Bounds on the pair-binding energy of a 12-site piece of the triangular lattice in the attractive Hubbard model

The sites, with one orbital each, lie on a triangular grid:

 1   2
   3   4   5       6
     7       8   9  10
      11  12

The 16 nearest-neighbour bonds are 1–2–3–4–5, 8–9–10, 11–12, 1–3, 2–4, 3–7, 4–7, 5–8, 6–9, 6–10, 7–11 and 8–12. The Hamiltonian is H = −t Σ hᵢⱼ + U Σ nᵢ↑nᵢ↓, where hᵢⱼ = Σσ (c†ᵢσ cⱼσ + h.c.) hops along a bond. Here t = 1 and U = −6, so energies are in units of t.

E(N) is the lowest energy of this finite lattice model with N electrons and any spin. We bound Δ = E(12) + E(10) − 2E(11).

Bounds are rounded outwards (lower ones down, upper ones up). Differences and percentages come from the printed numbers.

The one-electron levels are −3.084, −2.288, −1.583, −1.038, −0.695, 0.432, 0.700, 1 (twice), 1.645, 1.677 and 2.234, so 11 free electrons leave an open shell, with one in the orbital at 0.432. Site by site, the frontier orbital is (0.09, −0.35, 0.31, −0.25, −0.23, −0.25, 0.38, 0.35, 0.36, −0.25, −0.23, −0.28) at 0.432.

energy | N = 10 | N = 11 | N = 12 | second difference
free electrons | −17.376 | −16.944 | −16.512 | 0.000
least interaction energy | −30 | −30 | −36 | −6
best determinant found (upper bounds) | −34.644 | −36.106 | −40.428 | −2.860
Lanczos vector (upper bounds) | −36.465 | −37.974 | −42.164 | −2.681

The Lanczos vectors have spins 0, 1/2 and 0. To prove Δ < 0, a lower bound on E(11) must exceed the mean of its neighbours' upper bounds, −39.3145. For each N we minimize ⟨H⟩ over moments for which ⟨A†B⟩ is a positive semidefinite matrix and ⟨A†(Σnᵢ − N)⟩ = 0, averaging over the symmetry (6↔10), and verify the dual solution in interval arithmetic. For N = 11 every multiplet has a member with total Sᶻ = ½, so that is fixed too. Rung 0 draws A and B from 1, cᵢσ, nᵢ, nᵢ↑nᵢ↓, cᵢ↑cᵢ↓ and the spins Sᵢ, and each later rung adds a family, all together with adjoints, spin-rotated images and i ↔ j.

rung | added | most moments | seconds | E(10) ≥ | E(11) ≥ | E(12) ≥ | Δ ≥ | Δ ≤
0 | – | 758 | 0.8 | −47.376 | −46.944 | −52.513 | −23.941 | 15.259
1 | nᵢ↓cᵢ↑ on the 12 sites | 1092 | 1.0 | −37.640 | −39.837 | −43.777 | −5.469 | 1.045
2 | c†ⱼ↓cᵢ↑cᵢ↓ on the 16 bonds | 2833 | 14 | −37.488 | −39.414 | −43.409 | −4.949 | 0.199

No rung decides the sign of Δ, which the trial states put at −2.681. The last brackets on the three energies are 1.023, 1.440 and 1.245 wide, which makes that on Δ 5.148 wide, or 192% of the trial states' |Δ|.

Rung 2 gives these bounds when it is told less about the sector. With only the mean number fixed, it admits an equal mixture of 10 and 12 electrons, so no list of operators could prove Δ < 0.

rung 2 with | E(10) ≥ | E(11) ≥ | E(12) ≥ | Δ ≥ | Δ ≤
no condition on Sᶻ | −37.488 | −40.558 | −43.409 | −4.949 | 2.487
only ⟨Σnᵢ⟩ = N | −37.489 | −40.558 | −43.409 | −4.950 | 2.487

These are some of the last rung's uncertified moments, with the symmetry-averaged trial states' in brackets.

moment | N = 10 | N = 11 | N = 12
⟨n₁⟩ | 0.825 (0.947) | 0.992 (0.980) | 1.136 (1.171)
⟨n₂⟩ | 0.716 (0.674) | 0.763 (0.710) | 0.878 (0.777)
⟨n₃⟩ | 0.686 (0.561) | 0.680 (0.603) | 0.758 (0.638)
⟨n₄⟩ | 0.830 (0.841) | 0.883 (0.795) | 0.916 (0.899)
⟨n₅⟩ | 0.928 (0.990) | 1.106 (1.275) | 1.243 (1.392)
⟨n₆⟩ | 0.725 (0.672) | 0.789 (0.757) | 0.879 (0.798)
⟨n₇⟩ | 0.871 (0.960) | 0.986 (1.092) | 1.073 (1.188)
Σ⟨nᵢ↑nᵢ↓⟩ | 4.146 (4.101) | 4.388 (4.262) | 5.200 (5.176)

Around other electron numbers, rung 2 gives:

N | E(N) ≥ | E(N) ≤ | Δ ≥ | trial Δ | Δ ≤
7 | −26.638 | −25.272 | – | – | –
8 | −30.930 | −30.086 | 0.262 | 2.896 | 4.584
9 | −33.272 | −32.004 | −4.410 | −2.543 | −0.007
10 | −37.488 | −36.465 | 0.244 | 2.952 | 4.998
11 | −39.414 | −37.974 | −4.949 | −2.681 | 0.199
12 | −43.409 | −42.164 | −0.192 | 2.894 | 5.384
13 | −45.106 | −43.460 | −5.277 | −2.878 | 0.414
14 | −48.788 | −47.634 | −0.265 | 3.015 | 5.323
15 | −50.427 | −48.793 | – | – | –